A one-dimensional complex A₃B with contact forces

The real line holds three bosons A of mass 2 and charge −1 and one particle B of mass 3 and charge 4. H = Σpᵢ²/2mᵢ + Σgᵢⱼδ(xᵢ − xⱼ) over six pairs (ħ = 1), with the charges' products g(AA) = 1 and g(AB) = −4. Is A₃B stable, and where is the bottom E of its spectrum?

Decimal bounds, including those on the margin of stability, are rounded outwards (lower ones down, upper ones up). Percentages come from the printed bounds.

A pair of reduced mass μ has the cusp exp(−κ|x|), with κ = −μg: κ(AA) = −1 × 1 = −1 and κ(AB) = 4 × 6/5 = 24/5. So AB is bound at −½ × 24/5 × 4 = −48/5.

Hall–Post: the internal kinetic energy is the sum of the pairs' relative ones with weights (mᵢ + mⱼ)/9, and each weight divides that pair's energy. Dropping the AA repulsion leaves E ≥ −3 × (48/5)/(5/9) = −1296/25 = −51.8400.

Barta: E is at least the least Hψ/ψ of any positive ψ. The product ψ of the six cusps cancels every δ, and decays in each gap at the rate a = Σκ of the pairs spanning it. With vᵢ = −∂ᵢ ln ψ/mᵢ, the two orderings up to reflection have
ordering | a | v | Hψ/ψ = −Σ½mv² | probability
AAAB | 14/5, 38/5, 72/5 | −7/5, −12/5, −17/5, 24/5 | −49/25 − 144/25 − 289/25 − 864/25 = −1346/25 | 7/43
AABA | 14/5, 38/5, 14/5 | −7/5, −12/5, 8/5, 7/5 | −49/25 − 144/25 − 96/25 − 49/25 = −338/25 | 36/43
The least value, in AAAB, proves E ≥ −1346/25 = −53.8400. The probabilities go as 1/Πa, and averaging gives E ≤ −4318/215 ≤ −20.0837.

The v need not be a gradient. Squaring ∂ᵢ + mᵢvᵢ proves E ≥ −max Σ½mv² whenever the separation speeds of two neighbours, before and after their exchange, add up to at least −2g: −2 for AA and 8 for AB. The optimum rounds to this, with v reversed and negated in mirror images.
ordering | v | Σ½mv²
AAAB | −0.59, −1.59, −2.59, 3.19 | 24.84845
AABA | −1.94, −2.94, 1.06, 3.28 | 24.851
In AABA, for instance, AA has 2 × (−1) = −2, AB has 4 + 4 = 8 with ABAA and BA has 2.22 + 5.78 = 8 with AAAB. Hence E ≥ −24.851.

For an upper bound, let the rate in a gap depend freely on the two groups that it separates: a = 4.3 for A–A₂B, 12.2 for B–A₃ and 8.5 for A₂–AB.
ordering | probability | v | Σ½mv² | contacts Σga
AAAB | 0.2606 | −2.15, −2.1, −1.85, 61/15 | 37.26 | 4.3 + 8.5 − 48.8 = −36
AABA | 0.7394 | −2.15, −2.1, 1.4, 2.15 | 16.60 | 4.3 − 34 − 17.2 = −46.9
The unrounded entries give E ≤ −22.0785, and sums of 3, 8 and 24 such functions, with identical particles told apart and then symmetrized, give −22.6763, −22.8683 and −22.9178 (1.1 s).

Against E ≤ −22.9178, relative gaps are 126% for Hall–Post, 135% for Barta and 8.4% for the unrounded v, whose bound is −24.8500 (7 ms). Dropping the AA repulsion lowers that to −31.017. Uncertified, the optimum's multipliers (and the trial state) give probability 0.593 (0.693) to AABA and 0.407 (0.307) to AAAB, while ⟨δ⟩ is 1.52 (2.01) for AA and 4.52 (4.32) for AB.

The same bound on the fragments gives thresholds of at least −17.9132 for A + A₂B, −48/5 for A₂ + AB and 0 for B + A₃. So A₃B is stable, by at least 5.0046, or about 22% of |E|.